The quantum defect of the 1s np series around a charge 6 with an inner particle of mass 3 and charge −1

In atomic units and in the continuum, with a fixed centre, H = p₁²/6 + p₂²/2 − 6/r₁ − 6/r₂ + 1/r₁₂. Write its levels with L = 1 and odd parity as −54 + εₙ, for n = 2, 3, …, and bound εₙ.

Final and intermediate bounds are rounded outwards (lower ones down, upper ones up), with their coefficients rounded in the safe direction. Gaps come from the printed bounds.

1. Projection. Let P put particle 1 in e^(−18r), at −54. States orthogonal to P lie above −27/2 − 18 = −63/2 even without repulsion. As ⟨r₁²⟩ = 1/108 ≤ 0.0963², Pr₁₂P ≤ √(r² + 0.0963²)P, with r = r₂. By Cauchy–Schwarz 1/r₁₂ ≥ P(Pr₁₂P)⁻¹P, so the εₙ lie above the p levels of V = −6/r + 1/√(r² + 0.0963²).

2. Tangents. With y = r/0.0963, the repulsion is 0.0963f(y)/r², where f = y²/√(1 + y²). Its slope y(y² + 2)/(1 + y²)^(3/2) rises until y = √2 and then stays above 1, so f lies above its tangents of slope at most 1, whose coefficients are rounded down here. Each gives a Coulomb potential with a 1/r² term, which is solved by lowering ℓ and n by some δ. The rows include the best of six tangents tried.
At y = 8/15, the line 0.836y − 0.196 gives V ≥ −5.164/r − 0.0189/r², δ = 1.5 − √(1.5² − 0.0378) ≤ 0.0127 and ε₂ ≥ −5.164²/(2·1.9873²) ≥ −3.3762.
At y = 3/4, the line 0.984y − 0.288 gives V ≥ −5.016/r − 0.0278/r², δ = 1.5 − √(1.5² − 0.0556) ≤ 0.0187 and ε₂ ≥ −5.016²/(2·1.9813²) ≥ −3.2047.
At y² = (√5 − 1)/2, the line y − 0.301 gives V ≥ −5/r − 0.0290/r², δ = 1.5 − √(1.5² − 0.058) ≤ 0.0195 and ε₂ ≥ −5²/(2·1.9805²) ≥ −3.1869.

3. Trial states. The cloud of e^(−18r) has the potential 1/r − (18 + 1/r)e^(−36r) < 1/r. So outer orbitals of charge 5 give εₙ ≤ −25/(2n²), by min–max. For re^(−5r/2) the exponential term takes off a further (5/41)⁵·(18 + 41/4) ≥ 0.00076, so ε₂ ≤ −25/8 − 0.00076 ≤ −3.1257.

Result: −3.1869 ≤ ε₂ ≤ −3.1257. Relative to the fully screened binding energy, 25/8, the gaps are 8.0% (slope 0.836), 2.5% (slope 0.984) and 2.0% (slope 1). Higher up, with the best of these lines each time:
−1.408 ≤ −5²/(2·2.9805²) ≤ ε₃ ≤ −25/18 ≤ −1.388
−0.7890 ≤ −5²/(2·3.9805²) ≤ ε₄ ≤ −25/32 ≤ −0.7812
−0.3495 ≤ −5²/(2·5.9805²) ≤ ε₆ ≤ −25/72 ≤ −0.3472
−0.031312 ≤ −5²/(2·19.9805²) ≤ ε₂₀ ≤ −1/32 = −0.03125
Every member's quantum defect lies between 0 and 0.0195.

Second case. With a fixed centre, H = p₁²/6 + p₂²/2 − 8/r₁ − 8/r₂ + 1/r₁₂. Write its levels with L = 1 and odd parity as −96 + εₙ, for n = 2, 3, …, and bound εₙ.

1. Projection. Let P put particle 1 in e^(−24r), at −96. States orthogonal to P lie above −24 − 32 = −56 even without repulsion. As ⟨r₁²⟩ = 1/192 ≤ 0.0722², Pr₁₂P ≤ √(r² + 0.0722²)P, with r = r₂. By Cauchy–Schwarz 1/r₁₂ ≥ P(Pr₁₂P)⁻¹P, so the εₙ lie above the p levels of V = −8/r + 1/√(r² + 0.0722²).

2. Tangents. With y = r/0.0722, the repulsion is 0.0722f(y)/r², where f = y²/√(1 + y²).
At y = 8/15, the line 0.836y − 0.196 gives V ≥ −7.164/r − 0.0142/r², δ = 1.5 − √(1.5² − 0.0284) ≤ 0.00950 and ε₂ ≥ −7.164²/(2·1.9905²) ≥ −6.4768.
At y = 3/4, the line 0.984y − 0.288 gives V ≥ −7.016/r − 0.0208/r², δ = 1.5 − √(1.5² − 0.0416) ≤ 0.0140 and ε₂ ≥ −7.016²/(2·1.986²) ≥ −6.2401.
At y² = (√5 − 1)/2, the line y − 0.301 gives V ≥ −7/r − 0.0218/r², δ = 1.5 − √(1.5² − 0.0436) ≤ 0.0147 and ε₂ ≥ −7²/(2·1.9853²) ≥ −6.2161.

3. Trial states. The cloud of e^(−24r) has the potential 1/r − (24 + 1/r)e^(−48r) < 1/r. So outer orbitals of charge 7 give εₙ ≤ −49/(2n²), by min–max. For re^(−7r/2) the exponential term takes off a further (7/55)⁵·(24 + 55/4) ≥ 0.0012, so ε₂ ≤ −49/8 − 0.0012 = −6.1262.

Result: −6.2161 ≤ ε₂ ≤ −6.1262. Relative to the fully screened binding energy, 49/8, the gaps are 5.7% (slope 0.836), 1.9% (slope 0.984) and 1.5% (slope 1). Higher up, with the best of these lines each time:
−2.750 ≤ −7²/(2·2.9853²) ≤ ε₃ ≤ −49/18 ≤ −2.722
−1.543 ≤ −7²/(2·3.9853²) ≤ ε₄ ≤ −49/32 ≤ −1.531
−0.6840 ≤ −7²/(2·5.9853²) ≤ ε₆ ≤ −49/72 ≤ −0.6805
−0.061341 ≤ −7²/(2·19.9853²) ≤ ε₂₀ ≤ −49/800 = −0.06125
Every member's quantum defect lies between 0 and 0.0147.

Third case. With a fixed centre, H = p₁²/6 + p₂²/2 − 12/r₁ − 12/r₂ + 1/r₁₂. Write its levels with L = 1 and odd parity as −216 + εₙ, for n = 2, 3, …, and bound εₙ.

1. Projection. Let P put particle 1 in e^(−36r), at −216. States orthogonal to P lie above −54 − 72 = −126 even without repulsion. As ⟨r₁²⟩ = 1/432 ≤ 0.0482², Pr₁₂P ≤ √(r² + 0.0482²)P, with r = r₂. By Cauchy–Schwarz 1/r₁₂ ≥ P(Pr₁₂P)⁻¹P, so the εₙ lie above the p levels of V = −12/r + 1/√(r² + 0.0482²).

2. Tangents. With y = r/0.0482, the repulsion is 0.0482f(y)/r², where f = y²/√(1 + y²).
At y = 8/15, the line 0.836y − 0.196 gives V ≥ −11.164/r − 0.00945/r², δ = 1.5 − √(1.5² − 0.0189) ≤ 0.00632 and ε₂ ≥ −11.164²/(2·1.99368²) ≥ −15.679.
At y = 3/4, the line 0.984y − 0.288 gives V ≥ −11.016/r − 0.0139/r², δ = 1.5 − √(1.5² − 0.0278) ≤ 0.00930 and ε₂ ≥ −11.016²/(2·1.9907²) ≥ −15.312.
At y² = (√5 − 1)/2, the line y − 0.301 gives V ≥ −11/r − 0.0146/r², δ = 1.5 − √(1.5² − 0.0292) ≤ 0.00977 and ε₂ ≥ −11²/(2·1.99023²) ≥ −15.274.

3. Trial states. The cloud of e^(−36r) has the potential 1/r − (36 + 1/r)e^(−72r) < 1/r. So outer orbitals of charge 11 give εₙ ≤ −121/(2n²), by min–max. For re^(−11r/2) the exponential term takes off a further (11/83)⁵·(36 + 83/4) ≥ 0.0023, so ε₂ ≤ −121/8 − 0.0023 ≤ −15.127.

Result: −15.274 ≤ ε₂ ≤ −15.127. Relative to the fully screened binding energy, 121/8, the gaps are 3.6% (slope 0.836), 1.2% (slope 0.984) and 0.97% (slope 1). Higher up, with the best of these lines each time:
−6.767 ≤ −11²/(2·2.99023²) ≤ ε₃ ≤ −121/18 ≤ −6.722
−3.800 ≤ −11²/(2·3.99023²) ≤ ε₄ ≤ −121/32 ≤ −3.781
−1.6861 ≤ −11²/(2·5.99023²) ≤ ε₆ ≤ −121/72 ≤ −1.6805
−0.15140 ≤ −11²/(2·19.99023²) ≤ ε₂₀ ≤ −121/800 = −0.15125
Every member's quantum defect lies between 0 and 0.00977.